The transverse-field Ising model on a 12-site fragment of the triangular lattice, at Γ = 1

With Pauli matrices on 12 sites, H = C − Γ Σ Xᵢ and C = Σ J ZᵢZⱼ over 19 bonds:
J = 1 on the path 1–2–…–12, 1–3, 2–4, 4–6, 5–7, 6–8, 7–9, 9–11, 10–12
Bound the lowest energy E₀.

Bounds are rounded outwards (lower ones down, upper ones up), and the values g(b) are rounded down before they are summed. Errors come from the printed bounds.

C is least, −11, in 2 configurations, such as {1,4,7,8,10,11} down, which frustrates 2–3, 5–6, 7–8, 10–11. So −11 − 12×1 = −23 ≤ E₀ ≤ −12, the energy with every X = 1. Give each site half of its bonds' energy, of size at most ½Σ|J|. Xᵢ anticommutes with that, so E₀ ≥ −2×√(1² + 1²) − 6×√(1² + 1.5²) − 4×√(1² + 2²) ≥ −22.590. That ignores frustration. Sharing out only 0.45C, and bounding the rest by C's minimum, E₀ ≥ −0.55×11 − 2×√(1² + 0.45²) − 6×√(1² + 0.675²) − 4×√(1² + 0.9²) ≥ −20.864.

No off-diagonal element is positive, so E₀ ≥ min Hψ/ψ over configurations, for any ψ > 0 (Barta). Take ψ = r^(C/2) with r = 0.71. If flipping site i raises C by 2bᵢ, then Hψ/ψ = Σ g(bᵢ) with g(b) = −b/2 − 0.71ᵇ, which is at least −2.255 at b = 4, −1.858 at 3, −1.505 at 2, −1.21 at 1, −1 at 0, −0.909 at −1, −0.984 at −2, −1.294 at −3, −1.936 at −4. The worst configuration at each value of C:
C | configurations | down spins of the worst | Hψ/ψ
−11 | 2 | {1,4,7,8,10,11} | 2g(4) + 4g(2) + 6g(1) ≥ −17.79
−9 | 32 | {1,4,7,10,11} | 2g(4) + 3g(2) + 5g(1) + g(0) + g(−1) ≥ −16.984
−7 | 188 | {2,3,5,6,9} | 2g(4) + 3g(2) + 4g(1) + 2g(−1) + g(−2) ≥ −16.667
−5 | 522 | {2,3,5,6,7,8,10,11} | 2g(4) + 2g(2) + 4g(1) + 2g(−1) + 2g(−2) ≥ −16.146
−3 | 758 | {1,4,7,8} | g(4) + 3g(2) + 4g(1) + g(0) + g(−2) + 2g(−3) ≥ −16.182
−1 | 716 | {1,4,10,11} | g(4) + 2g(2) + 4g(1) + g(0) + g(−1) + g(−2) + g(−3) + g(−4) ≥ −16.228
1 | 648 | {2,3,5,6} | g(4) + 2g(2) + 3g(1) + g(0) + g(−1) + g(−2) + 2g(−3) + g(−4) ≥ −16.312
3 | 526 | {2…8,10,11} | g(4) + 2g(2) + 2g(1) + 3g(−1) + g(−2) + g(−3) + 2g(−4) ≥ −16.562
5 | 302 | {2,3,10} | g(3) + g(2) + 2g(1) + 2g(0) + g(−1) + g(−2) + 2g(−3) + 2g(−4) ≥ −16.136
7 | 200 | {1,4} | g(4) + g(2) + 2g(1) + g(−1) + 2g(−2) + 3g(−3) + 2g(−4) ≥ −16.811
9 | 124 | {1,10} | g(3) + g(2) + g(0) + 3g(−1) + g(−2) + 2g(−3) + 3g(−4) ≥ −16.47
11 | 38 | {2…11} | 2g(2) + 4g(−1) + 2g(−3) + 4g(−4) ≥ −16.978
13 | 26 | {2} | g(3) + g(0) + g(−1) + 2g(−2) + 4g(−3) + 3g(−4) ≥ −16.719
15 | 12 | {1} | g(2) + 2g(−1) + g(−2) + 4g(−3) + 4g(−4) ≥ −17.227
19 | 2 | {} | 2g(−2) + 6g(−3) + 4g(−4) ≥ −17.476
So Barta's bound is E₀ ≥ −17.79.

The eigenvector certifies −15.37525 ≤ E₀ ≤ −15.37524. It has mean X ≈ 0.74, and weight ≈ 0.11 on the 2 minima of C. Optimized Barta and Rayleigh bounds, with sizes counted after symmetry, and errors from that upper end relative to the 3.37524 that it gains below −12:
  log ψ ∝ C (1 parameter): −17.761 (71%) and −15.084 (8.6%)
  a weight per bond (8 parameters): −16.419 (31%) and −15.185 (5.6%)
  + ZᵢZⱼ at distance 2 (14 parameters, 0.2 s): −15.815 (13%) and −15.324 (1.5%)
  + all ZᵢZⱼ (26 parameters, 0.2 s): −15.669 (8.7%) and −15.361 (0.42%)
  + any function of each bᵢ (32 parameters, 0.4 s): −15.546 (5.1%) and −15.3677 (0.22%)
Minimizing ⟨H⟩ subject only to ⟨O†O⟩ ≥ 0 needs no enumeration. It gives −15.870 (15%; 83 moments) with O spanned by 1 and single Paulis, −15.870 (15%; 186 moments) with bond ZZ too and −15.423 (1.4%; 1141 moments, 2 s) with all bond strings.

The two simple lower bounds at other fields, each retuned, with wC shared out among the sites and the rest bounded by C's minimum:
Γ | w | anticommutation ≥ | r | Barta ≥ | E₀ ≤
0.25 | 0.1 | −13.47 | 0.496 | −12.03 | −11.26
3 | 1 | −40.88 | 0.8626 | −38.79 | −37.32
10 | 1 | −121.57 | 0.9528 | −120.97 | −120.44